A particle in an octomino

· · A · ·
· B C D E
F G · · ·
H · · · ·

A to H are unit squares. Bound the lowest eigenvalue λ of the continuum −∇² in the lettered region, with ψ = 0 on its walls. How is the kinetic energy shared between the directions?

Bounds, including the ranges in percent, are rounded outwards (lower ones down, upper ones up). Gaps and those ranges come from the printed bounds.

Enlarging the region lowers λ, so the enclosing 5×4 box gives λ ≥ π²(1/25 + 1/16) ≥ 1.011. Rounding it into a disc of the same area 8 also lowers it (Faber–Krahn), so λ ≥ 2.4048²π/8 ≥ 2.271. Along a wall-to-wall chord of length ℓ, the kinetic energy is at least π²/ℓ² per unit probability. Summed over the axis-parallel chords through a point, 1/ℓ² is 1/16 + 1/4 = 5/16 in B and C; 1/4 + 1/4 = 1/2 in F and G; 1/16 + 1 = 17/16 in D and E; 1/4 + 1 = 5/4 in A and H. So λ ≥ 5π²/16 ≥ 3.084.

The inscribed 4×1 rectangle BCDE gives λ ≤ 17π²/16 ≤ 10.49. A better trial state mixes the normalized ground states of four rectangles, each extended by zero: u₁ on BCDE (4×1, level 10.49), u₂ on AC (1×2, level 12.34), u₃ on BG (1×2, level 12.34) and u₄ on FG (2×1, level 12.34). Where they overlap, (∫uᵢuⱼ, ∫∇uᵢ·∇uⱼ) is (0.347, 1.08) for u₁u₂; (0.144, 0.445) for u₁u₃; (0.360, 1.78) for u₃u₄. These are rounded to the safe side, and ψ = 10u₁ + 6u₂ + 3u₃ + u₄ has ∫ψ² ≥ 198.44 and ∫|∇ψ|² ≤ 1783.62, so λ ≤ 8.989.

Hersch's method gives each shared edge its own number p, and adds p∫ψ² over that edge to the energy on one side and −p∫ψ² on the other, which changes nothing in total. Each square then separates into intervals with these Robin coefficients at their ends (∞ at walls), and λ is at least the lowest square's level. The table gives each interval's two coefficients and its ground state, with rounded constants and coordinates measured within the square, and adds up the exact levels, each rounded down.

square | x ends: ground state | y ends: ground state | level ≥
A | (∞, ∞): sin(πx) | (−2, ∞): sinh(1.92(1−y)) | 9.86 − 3.67 = 6.19
B | (∞, 0.3): sin(1.74x) | (0.2, ∞): sin(1.69(1−y)) | 3.03 + 2.85 = 5.88
C | (−0.3, 2): sin(0.831(1−x) + 0.39) | (∞, 2): sin(2.29y) | 0.68 + 5.23 = 5.91
D | (−2, 2): exp(−2x) | (∞, ∞): sin(πy) | −4.00 + 9.86 = 5.86
E | (−2, ∞): sinh(1.92(1−x)) | (∞, ∞): sin(πy) | −3.67 + 9.86 = 6.19
F | (∞, −0.8): sin(0.759x) | (2, ∞): sin(2.29(1−y)) | 0.57 + 5.23 = 5.80
G | (0.8, ∞): sin(1.96(1−x)) | (∞, −0.2): sin(1.43y) | 3.83 + 2.05 = 5.88
H | (∞, ∞): sin(πx) | (∞, −2): sinh(1.92y) | 9.86 − 3.67 = 6.19

Hence λ ≥ 5.80, set by F. Subdividing tightens this. Each row below uses the optimal p on its grid for the lower bound, and Rayleigh–Ritz with piecewise biquadratic functions for the upper one. Graded parts grow as 1:3:5:… from both ends.

parts per side | numbers p | functions | lower | upper | gap/upper | time
1 | 7 | 15 | 5.91 | 7.77 | 24% | 6 ms
2 equal | 46 | 93 | 6.69 | 7.66 | 13% | 10 ms
4 equal | 220 | 441 | 7.13 | 7.58 | 5.9% | 30 ms
8 equal | 952 | 1905 | 7.35 | 7.55 | 2.6% | 80 ms
8 graded | 952 | 1905 | 7.434 | 7.533 | 1.3% | 90 ms
16 graded | 3952 | 7905 | 7.501 | 7.530 | 0.39% | 0.4 s

The certificate's 5.80 closes 61% of the gap between the chords' 3.084 and the upper bound 7.530.

Let T be the ground state's kinetic energy along the x axis. Multiplying that term by t is the same as dividing lengths along the axis by √t, and the new level is at most 7.530 + (t − 1)T.

t | lower | upper | hence
0.25 | 4.260 | 4.281 | T ≤ 4.36
0.64 | 6.205 | 6.246 | T ≤ 3.69
0.81 | 6.859 | 6.905 | T ≤ 3.54
1.21 | 8.055 | 8.104 | T ≥ 2.50
1.44 | 8.568 | 8.615 | T ≥ 2.35
4 | 11.382 | 11.411 | T ≥ 1.28

With 7.501 ≤ λ ≤ 7.530, T is 33% to 48% of λ along x (the best trial state has 40.0%).